Gap between bands −2 and −1 in the continuum model of graphene twisted by 1°, with a 20 meV bias

Write wave vectors in the basis of two unit moiré reciprocal vectors, the second 60° anticlockwise of the first, so that G has integer entries and K = (1/3, 1/3). In one valley and in meV, layer 1 has 300 σ·p + 10 with p = k + G + K, and layer 2 has 300 σ·p − 10 with p = k + G − K. Tunnelling from 2 to 1 is T = Σ (40 + 110 σ·n) exp(iq·r), over q = (−1/3, −1/3), (2/3, −1/3), (−1/3, 2/3), where n is q's direction turned anticlockwise by 90°. Number the bands in order as …, −1, 1, …, continuing from the bare cones. Bound Δ = min E₋₁(k) − max E₋₂(k).

Bounds, including those on ‖W‖ and |k| below, are rounded outwards (lower ones down, upper ones up). Percentages and bounds on Δ come from the printed numbers.

T is 40 times one sum of three phases on its diagonal, and 110 times two others off it, and the three sums' squared sizes add up to 9. So W, which is all of H but the kinetic term, has ‖W‖ ≤ 3√(40² + 110²) + 10 ≤ 362.

H has no lowest level, so a truncated matrix A gives no bound by itself. In the window |E| < 140, and for |k| ≤ 0.578, an omitted wave keeps a margin d = 300(|G ± K| − 0.578) − 362 − 140. If every d is positive, the omitted block of H − E has an inverse between ±1/d, even while W is being switched on. So by the Schur complement, with N states kept, bands −2 and −1 lie between levels N/2 − 1 and N/2 of A − R and the same levels of A + R, where R = Σ W|p⟩⟨p|W/d over the omitted states. A bound counts only if it falls inside the window. Where a coarse search puts the edges:

states | least d | E₋₂ at (0, 1/12), in A | certified | E₋₁ at Γ, in A | certified
24 | 300(√(7/3) − 0.578) − 502 ≈ −217 | −69.01 | no bound | −11.29 | no bound
48 | 300(√(13/3) − 0.578) − 502 ≈ −51 | −67.92 | no bound | −11.21 | no bound
108 | 300(√(25/3) − 0.578) − 502 ≈ 191 | −67.978 | [−67.984, −67.972] | −11.042 | [−11.049, −11.035]

In A, E₋₂ is too low with 24 states and too high with 48 states, and E₋₁ is too low with 24 or 48 states. Threefold rotations leave 1/3 of the zone, a polygon with corners Γ = (0, 0), M′ = (1/2, −1/2), M = (0, 1/2), K′ = (2/3, −1/3) and K = (1/3, 1/3).

k | bare cones | E₋₂ | E₋₁
Γ | −173, −173 | [−70.4, −70.3] | [−11.1, −11.0]
M′ | −87, −87 | [−111.9, −111.7] | [−3.9, −3.8]
K | −173, 0 | [−113.9, −113.5] | [0.2, 0.4]
K′ | −173, 0 | [−120.6, −120.2] | [−0.5, −0.3]

A is affine in k. On a triangle, the top Ritz value of A + R in the centre's states up to band −2 is convex, and so greatest at a corner. Six triangles give E₋₂ ≤ −42.5:

corners | top Ritz value there
Γ, M, (1/6, 1/6) | −42.7, −105.7, −82.3
Γ, (1/3, −1/6), K | −43.7, −71.5, −98.0
Γ, M′, (1/3, −1/6) | −42.5, −104.8, −82.4
(1/6, 1/6), M, K | −81.8, −106.7, −109.1
(1/3, −1/6), M′, K′ | −81.6, −106.7, −115.9
(1/3, −1/6), K′, K | −78.6, −109.1, −89.0

For E₋₁, add to A − R a large multiple of the projector on the centre's states up to band −2. By its rank, the least eigenvalue is still at most the level that bounds E₋₁. That is concave, and so least at a corner. Six triangles give E₋₁ ≥ −33.8:

corners | least eigenvalue there
Γ, M, (1/6, 1/6) | −28.7, −17.1, −8.6
Γ, (1/3, −1/6), K | −33.8, −14.6, −27.0
Γ, M′, (1/3, −1/6) | −27.8, −17.9, −9.3
(1/6, 1/6), M, K | −10.1, −11.1, −5.5
(1/3, −1/6), M′, K′ | −10.6, −11.3, −6.2
(1/3, −1/6), K′, K | −13.5, −14.7, −25.4

Conversely, E₋₂ ≥ −67.955 at (0, 5/64), found by the bisection below, and E₋₁ ≤ −11.035 at Γ, so Δ ≤ 56.920. The slack is the distance to that, as a share of its size. Now bisect the worst cell repeatedly, each half keeping its parent's bound if that is better.

triangles | max E₋₂ ≤ | min E₋₁ ≥ | Δ ≥ | slack | time
6 + 6 | −42.5 | −33.8 | 8.7 | 85% | 0.2 s
24 + 24 | −66.8 | −13.0 | 53.8 | 5.5% | 1.1 s
100 + 100 | −67.896 | −11.051 | 56.845 | 0.13% | 4.6 s

So 56.845 ≤ Δ ≤ 56.920 meV. Discarding the cells whose bounds rule them out puts the maximum within 0.23 of (0, 5/64), up to symmetry.